Frustrating spins 1/2 on an 11-site fragment of the kagome lattice

All 11 sites have spin s = 1/2. H = Σ J Sᵢ·Sⱼ over 14 bonds:
J = 2 on 2–3, 4–5, 8–10
J = 1 on 1–2, 2–7, 3–8, 4–8, 5–6, 5–9, 10–11
J = x on 1–7, 3–4, 6–9, 8–11
As x rises from 0, bound the first point x* at which the ground state's total spin changes.

Bounds are rounded outwards (lower ones down, upper ones up), and the intercepts and slopes of the states' lines are rounded up. Percentages come from the printed bounds.

Write H = A + xB. For x ≤ 0, Lieb–Mattis applies to the sublattices {1,3,4,6,7,9,10} and {2,5,8,11}, of spins 7×1/2 = 7/2 and 4×1/2 = 2, so S = 3/2. Let E be the lowest energy with S = 3/2, and F that of the other 5 sectors. Certified diagonalization (<0.1 s) gives, at x = 0:
S | multiplets | energy ≥ | slope ⟨B⟩ ≤
1/2 | 132 | −5.418 | 0.744
3/2 | 165 | −5.498 | 0.857
5/2 | 110 | −5.219 | 0.693
7/2 | 44 | −2.823 | 0.779
9/2 | 10 | 0.011 | 0.866
The one sector left out has energy ≥ 3.249.

Split B into solvable pieces:
  S₁·S₇ ≥ −(1/2)×(1/2 + 1) = −0.75; likewise S₆·S₉
  S₃·S₄ ≥ −(1/2)×(1/2 + 1) = −0.75
  S₈·S₁₁ ≥ −(1/2)×(1/2 + 1) = −0.75
So B ≥ −2×0.75 − 0.75 − 0.75 = −3. By Weyl, F ≥ −5.418 − 3x while E's state at x = 0 gives E ≤ −5.497 + 0.857x, so x* ≥ 0.079/3.857 ≥ 0.0204.

E and F are concave, so they lie above their chords and below their states' lines ⟨A⟩ + x⟨B⟩. The spin holds while one of E's lines is under F's chords, and has changed once one of F's lines is under E's chords. A coarse scan first finds the spin changed at x = 0.5, so start there.
x = 0.5: E ≥ −5.16 with line −4.931 − 0.455x, and F ≥ −5.403 (S = 1/2) with line −4.706 − 1.391x.
  −5.497 + 0.857x minus F's chord is −0.079 at 0 and 0.3345 at 0.5, so x* ≥ 0.5×0.079/0.4135 ≥ 0.095.
  −4.706 − 1.391x minus E's chord is 0.792 at 0 and −0.2415 at 0.5, so x* ≤ 0.5×0.792/1.0335 ≤ 0.39.
x = 0.2: E ≥ −5.328 with line −5.495 + 0.84x, and F ≥ −5.273 (S = 1/2) with line −5.412 + 0.701x.
  [0, 0.2] is safe: at worst, at 0.2, −5.327 < −5.273.
  −5.495 + 0.84x minus F's chord is −0.054 at 0.2 and 0.328 at 0.5, so x* ≥ 0.2 + 0.3×0.054/0.382 ≥ 0.24.
  −4.706 − 1.391x minus E's chord is 0.3438 at 0.2 and −0.2415 at 0.5, so x* ≤ 0.2 + 0.3×0.3438/0.5853 ≤ 0.38.
x = 0.3: E ≥ −5.245 with line −5.493 + 0.83x, and F ≥ −5.213 (S = 1/2) with line −5.133 − 0.264x.
  [0.2, 0.3] is safe: at worst, at 0.3, −5.244 < −5.213.
  −5.493 + 0.83x minus F's chord is −0.031 at 0.3 and 0.325 at 0.5, so x* ≥ 0.3 + 0.2×0.031/0.356 ≥ 0.317.
  −5.133 − 0.264x minus E's chord is 0.0328 at 0.3 and −0.105 at 0.5, so x* ≤ 0.3 + 0.2×0.0328/0.1378 ≤ 0.348.
x = 0.36: E ≥ −5.195 with line −5.49 + 0.823x, and F ≥ −5.23 (S = 1/2) with line −5.13 − 0.274x.
  −5.493 + 0.83x minus F's chord is −0.031 at 0.3 and 0.0358 at 0.36, so x* ≥ 0.3 + 0.06×0.031/0.0668 ≥ 0.3278.
  −5.13 − 0.274x minus E's chord is 0.0328 at 0.3 and −0.03364 at 0.36, so x* ≤ 0.3 + 0.06×0.0328/0.06644 ≤ 0.3297.
x = 0.329: E ≥ −5.2205 with line −5.4921 + 0.826x, and F ≥ −5.2206 (S = 1/2) with line −5.132 − 0.2692x.
  −5.4921 + 0.826x minus F's chord is −0.0313 at 0.3 and 0.000254 at 0.329, so x* ≥ 0.3 + 0.029×0.0313/0.031554 ≥ 0.3287.
  −5.132 − 0.2692x minus E's chord is 0.03224 at 0.3 and −0.0000668 at 0.329, so x* ≤ 0.3 + 0.029×0.03224/0.0323068 ≤ 0.3290.

So 0.3287 ≤ x* ≤ 0.3290. The width is 0.091% of the lower end, and Weyl's bound reached 6.2% of that end. To first order in x, S = 1/2 would cross at (−5.418 + 5.498)/(0.857 − 0.744) ≈ 0.708. Classical spins start to cant near 0.500. Further diagonalization finds a ground state with S = 1/2 at x = 0.33, 0.5, 1, 1.5, 2, 3, 5 and 10.